Temple–Kato bounds from the top down for a particle on the 4-sphere

(a) A particle on the unit 4-sphere has H = −∇² + V with V = −4 cos θ + (1/2) cos²θ (ħ²/2m = 1), where θ is the angle from a pole. E₀ < E₁ < … are its levels among functions of θ alone. Starting from a crude lower bound on E₂, enclose E₁ and then E₀.
(b) As in (a), with V = −4 cos θ + 2 cos²θ.

Bounds are rounded outwards (lower ones down, upper ones up), and energy variances are rounded up. Gaps and percentages come from the rounded numbers as printed.

(a) Here ∇²ψ = ψ″ + 3ψ′ cot θ, with weight sin³θ. With c = cos θ ∈ [−1, 1], V = c²/2 − 4c.

Without V, level n is n(n + 3). Since
  V + 7/2 = c²/2 − 4c + 7/2 = (1 − c)(7/2 − c/2) ≥ 0
min–max gives E₂ ≥ 10 − 7/2 = 13/2.

Write η for a state's mean energy and σ² for its variance. For χ = −1/3 + c + 2c²/3, (H − 4)χ = c⁴/3 − 13c³/6 − c²/6 + 4c/3. Averaging over the normalized measure, ⟨cⁿ⁺²⟩/⟨cⁿ⟩ = (n + 1)/(n + 5) and odd moments vanish, so ⟨c²⟩ = 1/5, ⟨c⁴⟩ = 3/35, ⟨c⁶⟩ = 1/21 and ⟨c⁸⟩ = 1/33. Then
  ‖χ‖² = ⟨4c⁴/9 + 4c³/3 + 5c²/9 − 2c/3 + 1/9⟩ = 4/105 + 1/9 + 1/9 = 82/315
  (χ, (H − 4)χ) = ⟨2c⁶/9 − 10c⁵/9 − 43c⁴/18 + 13c³/9 + 25c²/18 − 4c/9⟩ = 2/189 − 43/210 + 5/18 = 79/945
  ‖(H − 4)χ‖² = ⟨c⁸/9 − 13c⁷/9 + 55c⁶/12 + 29c⁵/18 − 23c⁴/4 − 4c³/9 + 16c²/9⟩ = 1/297 + 55/252 − 69/140 + 16/45 = 1753/20790
so η₁ = 4 + (79/945)/(82/315) = 1063/246 and σ₁² = (1753/20790)/(82/315) − (79/246)² < 0.221. As (H − E₁)(H − 13/2) ≥ 0, E₁ ≥ 1063/246 − 0.221/(13/2 − 1063/246) > 4.21970.

Now E₁ ≥ 21/5 serves in Temple's inequality for the lowest level. For ψ = 1 + 15c/16 + 5c²/16, (H + 1)ψ = 5c⁴/32 − 25c³/32 + 3c²/16 + 11c/16 + 3/8. With the same moments,
  ‖ψ‖² = ⟨25c⁴/256 + 75c³/128 + 385c²/256 + 15c/8 + 1⟩ = 15/1792 + 77/256 + 1 = 1173/896
  (ψ, (H + 1)ψ) = ⟨25c⁶/512 − 25c⁵/256 − 265c⁴/512 − 25c³/64 + 243c²/256 + 133c/128 + 3/8⟩ = 25/10752 − 159/3584 + 243/1280 + 3/8 = 14053/26880
  ‖(H + 1)ψ‖² = ⟨25c⁸/1024 − 125c⁷/512 + 685c⁶/1024 − 5c⁵/64 − 59c⁴/64 − 21c³/64 + 157c²/256 + 33c/64 + 9/64⟩ = 25/33792 + 685/21504 − 177/2240 + 157/1280 + 9/64 = 42747/197120
so η = −1 + (14053/26880)/(1173/896) = −919/1530 and σ² = (42747/197120)/(1173/896) − (611/1530)² < 0.00617. Thus E₀ ≥ −919/1530 − 0.00617/(21/5 + 919/1530) > −0.60194.

Since E₀ ≤ −919/1530, also (H + 919/1530)(H − E₁) ≥ 0, and χ gives Kato's E₁ ≤ 1063/246 + 0.221/(1063/246 + 919/1530) < 4.36605.

So −0.60194 ≤ E₀ ≤ −0.60065, a gap of 0.044% of the zero-point energy (2.90). Numerically (uncertified) E₀ ≈ −0.600979. On the same scale the lower bound misses it by 0.033%, and the upper by 0.011%. The interval 4.21970 ≤ E₁ ≤ 4.36605, around the numerical 4.307318, is 3.0% of the numerical spacing.

(b) With c = cos θ ∈ [−1, 1], V = 2c² − 4c.

Without V, level n is n(n + 3). Since
  V + 2 = 2c² − 4c + 2 = 2(1 − c)² ≥ 0
min–max gives E₂ ≥ 10 − 2 = 8.

For χ = −3/10 + c + 7c²/10, (H − 5)χ = 7c⁴/5 − 4c³/5 − 11c²/10 + c/5 + 1/10. Averaging over the normalized measure, ⟨cⁿ⁺²⟩/⟨cⁿ⟩ = (n + 1)/(n + 5) and odd moments vanish, so ⟨c²⟩ = 1/5, ⟨c⁴⟩ = 3/35, ⟨c⁶⟩ = 1/21 and ⟨c⁸⟩ = 1/33. Then
  ‖χ‖² = ⟨49c⁴/100 + 7c³/5 + 29c²/50 − 3c/5 + 9/100⟩ = 21/500 + 29/250 + 9/100 = 31/125
  (χ, (H − 5)χ) = ⟨49c⁶/50 + 21c⁵/25 − 199c⁴/100 − 18c³/25 + 3c²/5 + c/25 − 3/100⟩ = 7/150 − 597/3500 + 3/25 − 3/100 = −89/2625
  ‖(H − 5)χ‖² = ⟨49c⁸/25 − 56c⁷/25 − 61c⁶/25 + 58c⁵/25 + 117c⁴/100 − 3c³/5 − 9c²/50 + c/25 + 1/100⟩ = 49/825 − 61/525 + 351/3500 − 9/250 + 1/100 = 101/5775
so η₁ = 5 + (−89/2625)/(31/125) = 3166/651 and σ₁² = (101/5775)/(31/125) − (89/651)² < 0.0519. As (H − E₁)(H − 8) ≥ 0, E₁ ≥ 3166/651 − 0.0519/(8 − 3166/651) > 4.8467.

Now E₁ ≥ 14/3 serves in Temple's inequality for the lowest level. For ψ = 1 + 5c/6 + c²/6, Hψ = c⁴/3 + c³ + c²/3 − 2c/3 − 1/3. With the same moments,
  ‖ψ‖² = ⟨c⁴/36 + 5c³/18 + 37c²/36 + 5c/3 + 1⟩ = 1/420 + 37/180 + 1 = 761/630
  (ψ, Hψ) = ⟨c⁶/18 + 4c⁵/9 + 11c⁴/9 + 7c³/6 − 5c²/18 − 17c/18 − 1/3⟩ = 1/378 + 11/105 − 1/18 − 1/3 = −38/135
  ‖Hψ‖² = ⟨c⁸/9 + 2c⁷/3 + 11c⁶/9 + 2c⁵/9 − 13c⁴/9 − 10c³/9 + 2c²/9 + 4c/9 + 1/9⟩ = 1/297 + 11/189 − 13/105 + 2/45 + 1/9 = 194/2079
so η = (−38/135)/(761/630) = −532/2283 and σ² = (194/2079)/(761/630) − (532/2283)² < 0.023. Thus E₀ ≥ −532/2283 − 0.023/(14/3 + 532/2283) > −0.2378.

Since E₀ ≤ −532/2283, also (H + 532/2283)(H − E₁) ≥ 0, and χ gives Kato's E₁ ≤ 3166/651 + 0.0519/(3166/651 + 532/2283) < 4.8735.

So −0.2378 ≤ E₀ ≤ −0.2330, a gap of 0.27% of the zero-point energy (1.77). Numerically (uncertified) E₀ ≈ −0.23495. On the same scale the lower bound misses it by 0.16%, and the upper by 0.11%. The interval 4.8467 ≤ E₁ ≤ 4.8735, around the numerical 4.86054, is 0.53% of the numerical spacing.